Is there a gap in a qubit chain with the move 001 ↔ 100?

Each site of an infinite chain has the states |0⟩, |1⟩, and H = Σhᵢ, where hᵢ acts on 3 consecutive sites as P₁ + P₂, with orthogonal projectors on
P₁: |001⟩ − |100⟩
P₂: the span of |010⟩, |011⟩, |101⟩
Bound Δ, the infimum of the positive spectrum over all finite defects and domain walls between zero-energy states.

All bounds are rounded outwards (lower ones down, upper ones up). The percentage width comes from the printed bounds, as does the percentage after “at least”, which is rounded down.

The moves conserve the count N(1). Up to period 3, the repeating patterns on which no term acts are 0 and 1.

Upper bounds. H maps a finite defect in such patterns only to other shapes and positions of it, and any positive level among these is at least Δ (z is the Bloch phase per step, tried at ±1). A search of hundreds of defects for low levels gave these examples:
- …000 1 000… only hops, in steps of 2. On it 2H = 4 − z − z⁻¹. At z = 1 this is 1.
- …111 000… reaches more than 1000 shapes. Keeping 3, 10, 40, 200, 1000 of them, always adding the narrowest neighbour (widths up to 4, 7, 10, 13, 17), and minimizing ⟨H²⟩/⟨H⟩, which ignores zero modes, gives Δ ≤ 0.416, 0.3672, 0.36605, 0.36603, 0.36603.

On 4 sites, h₁+h₂ splits the strings on which it acts into connected classes:
0001 0100 (and 1 more with this spectrum): [[1,−1], [−1,3]]/2, characteristic polynomial 2x² − 4x + 1, eigenvalues (2 − √2)/2, (2 + √2)/2
0011 1001 1100: [[3,−1,0], [−1,2,−1], [0,−1,1]]/2, characteristic polynomial (x − 1)(4x² − 8x + 1), eigenvalues (2 − √3)/2, 1, (2 + √3)/2
0101 (and 2 more with this spectrum): 2
0110 (and 2 more with this spectrum): 1

On 5 sites, h₁+h₂+h₃ has these classes:
00001 00100 10000: [[1,−1,0], [−1,4,−1], [0,−1,1]]/2, characteristic polynomial (2x − 1)(2x² − 5x + 1), eigenvalues (5 − √17)/4, 1/2, (5 + √17)/4
00010 01000: [[3,−1], [−1,3]]/2, eigenvalues 1, 2
00011 01001 01100: [[3,−1,0], [−1,4,−1], [0,−1,3]]/2, eigenvalues 1, 3/2, 5/2
00101 10001 10100: [[5,−1,0], [−1,2,−1], [0,−1,5]]/2, characteristic polynomial (2x − 5)(2x² − 7x + 4), eigenvalues (7 − √17)/4, 5/2, (7 + √17)/4
00110 10010 11000: [[3,−1,0], [−1,4,−1], [0,−1,1]]/2, characteristic polynomial 4x³ − 16x² + 17x − 4, eigenvalues 0.329, 1.26, 2.41
00111 10011 11001 11100: [[3,−1,0,0], [−1,4,−1,0], [0,−1,2,−1], [0,0,−1,1]]/2, characteristic polynomial (x − 1)(2x³ − 8x² + 8x − 1), eigenvalues 0.145, 1, 1.40, 2.45
01010 (and 2 more with this spectrum): 3
01101 (and 4 more with this spectrum): 2
01110 (and 2 more with this spectrum): 1

A short certificate, checked exactly, is M = 0.32{h₁,h₂} + 0.6{h₂,h₃} + 0.08{h₃,h₄} + 0.55{h₁,h₃} + 0.45{h₂,h₄} + {h₁,h₄} + ΣᵢΣ_P aᵢ(P) Pᵢ ≥ 0, where h = ΣP:
projector | a₁, a₂, a₃, a₄ | 1 − Σa
P₁ | 0.21, 0.38, 0.15, 0.05 | 0.21
P₂ | 0.01, 0.2, 0.5, 0.08 | 0.21
The anticommutators have total weight 1 at each distance up to 3, as in H², and farther terms commute and have products ≥ 0. So the translates of M add up to at most H² − 0.21H, and Δ ≥ 0.21.

Lower bounds. Let εₘ be the least nonzero level of m consecutive terms with open ends. Terms more than 2 apart commute, so their products are ≥ 0, and ‖h‖ ≤ 1. Squaring the block and adding its translates, as Knabe did, then gives Δ ≥ (mεₘ − 2²)/(m − 2), which no length below makes positive. More flexibly, a semidefinite program makes Σᵢⱼhᵢhⱼ/(m − |i − j|) − γΣhᵢ/m + Y⊗1 − 1⊗Y ≥ 0 on the block, where Y acts on the excited states of m − 1 terms, within each class of strings that they connect. Over all translates Y cancels and only distant products are missing, so H² ≥ γH and Δ ≥ γ.
m | largest matrix | εₘ ≥ | in the class of | unknowns in Y | γ | seconds
3 | 4 | 0.1453 | 00111 | 18 | 0.318 | 0.07
4 | 6 | 0.1463 | 001111 | 48 | 0.346 | 0.1
5 | 10 | 0.1464 | 0011111 | 125 | 0.3617 | 0.3
6 | 15 | 0.1464 | 00111111 | 328 | 0.3645 | 0.5
7 | 21 | 0.1464 | 001111111 | 875 | 0.36570 | 1
8 | 35 | 0.1464 | 0011111111 | 2376 | 0.36591 | 5
9 | 56 | 0.1464 | 00111111111 | – | not run | 0.3

What mattered at m = 7. Each version of that inequality is limited by a worst block state (uncertified), whose products at distance 0, 1, … add up to about the best γ, in units of its energy. With Y = 0 it has ≈0, ≈0, ≈0, <1, 4, 58, 38% of its energy on successive terms, whereas Y forces equal shares.
version | % of its energy in the leading parts of h | products by distance | γ
Y = 0 | P₁: 81, P₂: 19 | 1.0000, −1.1454, 0.1818, ≈0, ≈0, ≈0, ≈0 | 0.0363
no products beyond distance 2 | P₁: 77, P₂: 23 | 1.000, −0.649, −0.031 | 0.320
full | P₁: 79, P₂: 21 | 1.000, −0.631, −0.045, 0.029, 0.010, 0.003, 0.001 | 0.36570

So 0.36591 ≤ Δ ≤ 0.36603, a width of 0.033% of the upper bound. The level ε₉ ≤ 0.1465, with ≈0, ≈0, ≈0, ≈0, ≈0, <1, 5, 57, 38% of its energy on successive terms, lies at least 59% below Δ: the ends put it inside the bulk gap.